Two qubits with antisymmetric exchange, and two modes with anisotropic and quadrature coupling

With Pauli matrices X, Y, Z and untruncated oscillators a and b, in units of a's quantum,
H = 0.5(Z₁ + Z₂) − 0.25(X₁Z₂ − Z₁X₂) + a†a + 1.5b†b + [(0.5X₁ + 0.25iY₁ + 0.25X₂ + 0.125iY₂)a† + h.c.] + [0.5i(Y₁ + Y₂)b† + h.c.].
Bound the ground energy E from below, by sums of squares and by constraints on the ground state's moments.

Bounds are rounded outwards (lower ones down, upper ones up). Gaps and percentages come from the printed numbers, unless stated otherwise.

H is real. A Ritz state with up to 8 quanta gives E ≤ −1.64192297, which is S ≈ 0.524 below the uncoupled level at −1.118. Dropping the squares A†A with A = 0.5X₁ + 0.25iY₁ + 0.25X₂ + 0.125iY₂ + a and 1.5A†A with A = (1/3)i(Y₁ + Y₂) + b leaves −139/192 + 0.75Z₁ + 0.5625Z₂ − 0.25(X₁X₂ + X₁Z₂ − Z₁X₂) − (19/48)Y₁Y₂, so E ≥ −2.1024, a gap of 0.88 S.

Any other squares A†A may be dropped too, if what remains acts on the qubits alone. Letting A combine a, a†, b, b† and qubit operators of the same symmetry gives −1.6864, closing 90% of that gap. Further terms in A, the best pair first, with the runners-up in brackets:
Z₁a and Z₁a†: −1.6569, 97% closed (in their place, the pair with Z₁b would reach about −1.6707 and that with Z₁Z₂a −1.6711).
Z₁b and Z₁b†: −1.6488, 99% closed (in their place, the pair with Z₂b would reach about −1.6507 and that with Z₁Z₂b −1.6515).
Z₂b and Z₂b†: −1.6460, 99% closed (in their place, the pair with Z₁Z₂b would reach about −1.6460 and that with Z₂a −1.6467).

Pruned and rounded, such a certificate is H = R + Σ Qᵢⱼvᵢ†vⱼ, with Q positive semidefinite and given by its lower triangle:
v = (X₁, iY₁, X₂, iY₂, X₁Z₂, iZ₁Y₂, a, a†, b, b†, Z₁a),
Q = [0.415; −0.198, 0.276; 0.227, −0.12, 0.128; −0.289, 0.271, −0.167, 0.302; 0.083, −0.088, 0.052, −0.091, 0.045; −0.086, 0.032, −0.049, 0.052, −0.023, 0.025; 0.316, 0.098, 0.142, −0.049, −0.065, −0.042, 0.882; 0.184, −0.152, 0.108, −0.174, 0.065, −0.042, 0, 0.116; −0.167, 0.435, −0.092, 0.395, −0.035, −0.039, −0.074, −0.124, 1.427; 0.167, −0.065, 0.092, −0.105, 0.035, −0.039, 0.124, 0.074, 0, 0.073; 0, 0, 0, 0, 0, 0, 0, 0, 0, 0, 0.002].
Expanding reproduces H's terms with oscillators, for example:
X₁a: 0.316 + 0.184 = 0.5
iY₁a: −0.098 − 0.152 = −0.25
X₂a: 0.142 + 0.108 = 0.25
iY₂a: 0.049 − 0.174 = −0.125
iY₁b: −0.435 − 0.065 = −0.5
iY₂b: −0.395 − 0.105 = −0.5
a†a: 0.882 + 0.116 + 0.002 = 1
b†b: 1.427 + 0.073 = 1.5
X₁b: −0.167 + 0.167 = 0
X₂b: −0.092 + 0.092 = 0
What remains is R = −1.38 − 0.272X₁X₂ − 0.25(X₁Z₂ − Z₁X₂) − 0.37Y₁Y₂ − 0.274Z₁Z₂, whose lowest eigenvalue gives E ≥ −1.752. This short version closes 76% of the first gap.

Allowing every A that is linear in the oscillators is the same as minimizing ⟨H⟩ over moments of degree 2 with all ⟨A†A⟩ ≥ 0, and gives −1.64249. An eigenstate also has ⟨[H, O]⟩ = 0, which that optimum violates. Of the most violated cases, these four gain most, with shares from unrounded bounds:
[H, iY₁b] = 0.5 + 0.5Y₁Y₂ + X₁b − 1.5iY₁b + 0.5(X₁X₂b + Z₁Z₂b) − Z₁ab − Z₁a†b has the mean −0.0038. Imposed alone, it closes under 1% of what is left.
[H, iY₂b] = 0.5 + 0.5Y₁Y₂ + X₂b − 1.5iY₂b − 0.5(X₁X₂b + Z₁Z₂b) − 0.5(Z₂ab + Z₂a†b) has the mean −0.0030. Imposed alone, it closes under 1% of what is left.
[H, iZ₁Y₂b] = 0.5Z₁ − 0.5iX₁Y₂ − 0.5Z₂b + Z₁X₂b − 1.5iZ₁Y₂b + 0.5i(X₁Y₂ab − X₁Y₂a†b) + Y₁Y₂ab + Y₁Y₂a†b − 0.5(Z₁Z₂ab + Z₁Z₂a†b) + i(X₁Y₂b² − X₁Y₂b†b) has the mean −0.0015. Imposed alone, it closes under 1% of what is left.
[H, Z₁X₂a] = −0.25Z₁ − 0.25X₁X₂ − 0.5iY₁X₂ + 0.125Z₁Z₂ − Z₁X₂a + iZ₁Y₂a + 0.5(X₁X₂a² − X₁X₂a†a) − i(Y₁X₂a² + Y₁X₂a†a) − 0.25(Z₁Z₂a² − Z₁Z₂a†a) + X₁X₂ab − X₁X₂b†a − Z₁Z₂ab + Z₁Z₂b†a has the mean −0.0018. Imposed alone, it closes under 1% of what is left.
A ground state has ⟨O†[H, O]⟩ ≥ 0 as well, since O cannot lower its energy. The cases that limit the fourth moments are
O = a²: ⟨X₁a†²a + 0.5iY₁a†²a + 0.5X₂a†²a + 0.25iY₂a†²a + 2a†²a²⟩ ≤ 0.
O = ab: ⟨0.5i(Y₁a†b†a + Y₂a†b†a) + 0.5X₁a†b†b + 0.25iY₁a†b†b + 0.25X₂a†b†b + 0.125iY₂a†b†b + 2.5a†b†ab⟩ ≤ 0.
O = b²: ⟨i(Y₁b†²b + Y₂b†²b) + 3b†²b²⟩ ≤ 0.

In the table O runs over the products whose commutator fits the degree, and ⟨Oᵢ†[H, Oⱼ]⟩ is a positive matrix.
constraints | moments | lower bound | gap/S | time
degree 2: squares | 125 | −1.64249 | 0.0011 | 20 ms
and [H, O] | 125 | −1.64229 | 7.0e-4 | 20 ms
and O†[H, O] | 125 | −1.64229 | 7.0e-4 | 40 ms
degree 4: squares alone | 571 | −1.64249 | 0.0011 | 0.6 s
and O†[H, O] for O = a², ab, b² | 571 | −1.641943 | 3.8e-5 | 0.5 s
and [H, O] | 571 | −1.6419306 | 1.5e-5 | 0.7 s
and O†[H, O] | 571 | −1.64192299 | 3.8e-8 | 2 s
Squares of degree 4 alone gain nothing, as their quartic terms cannot cancel. The solver's residuals are bounded with the ground state's ‖aᵏψ‖ ≤ 1.125ᵏ and ‖bᵏψ‖ ≤ (2/3)ᵏ, which follow from taking those powers for O. Maximizing ⟨H⟩ under the last row's constraints gives E ≤ −1.6419215 with no trial state.

With ⟨H⟩ held below the Ritz bound, the sixth row encloses these moments of the equal mixture of ground states:
moment | first row's optimum (uncertified) | proved
⟨Z₁⟩ | −0.669 | [−0.6703, −0.6702]
⟨Z₂⟩ | −0.783 | [−0.7832, −0.7831]
⟨X₁Z₂⟩ | 0.260 | [0.2603, 0.2605]
⟨Z₁X₂⟩ | −0.196 | [−0.1967, −0.1966]
⟨X₁a⟩ | −0.337 | [−0.3353, −0.3352]
⟨iY₁a⟩ | 0.290 | [0.2892, 0.2893]
⟨X₂a⟩ | −0.213 | [−0.2124, −0.2123]
⟨iY₂a⟩ | 0.226 | [0.2254, 0.2255]
⟨iY₁b⟩ | 0.247 | [0.2457, 0.2458]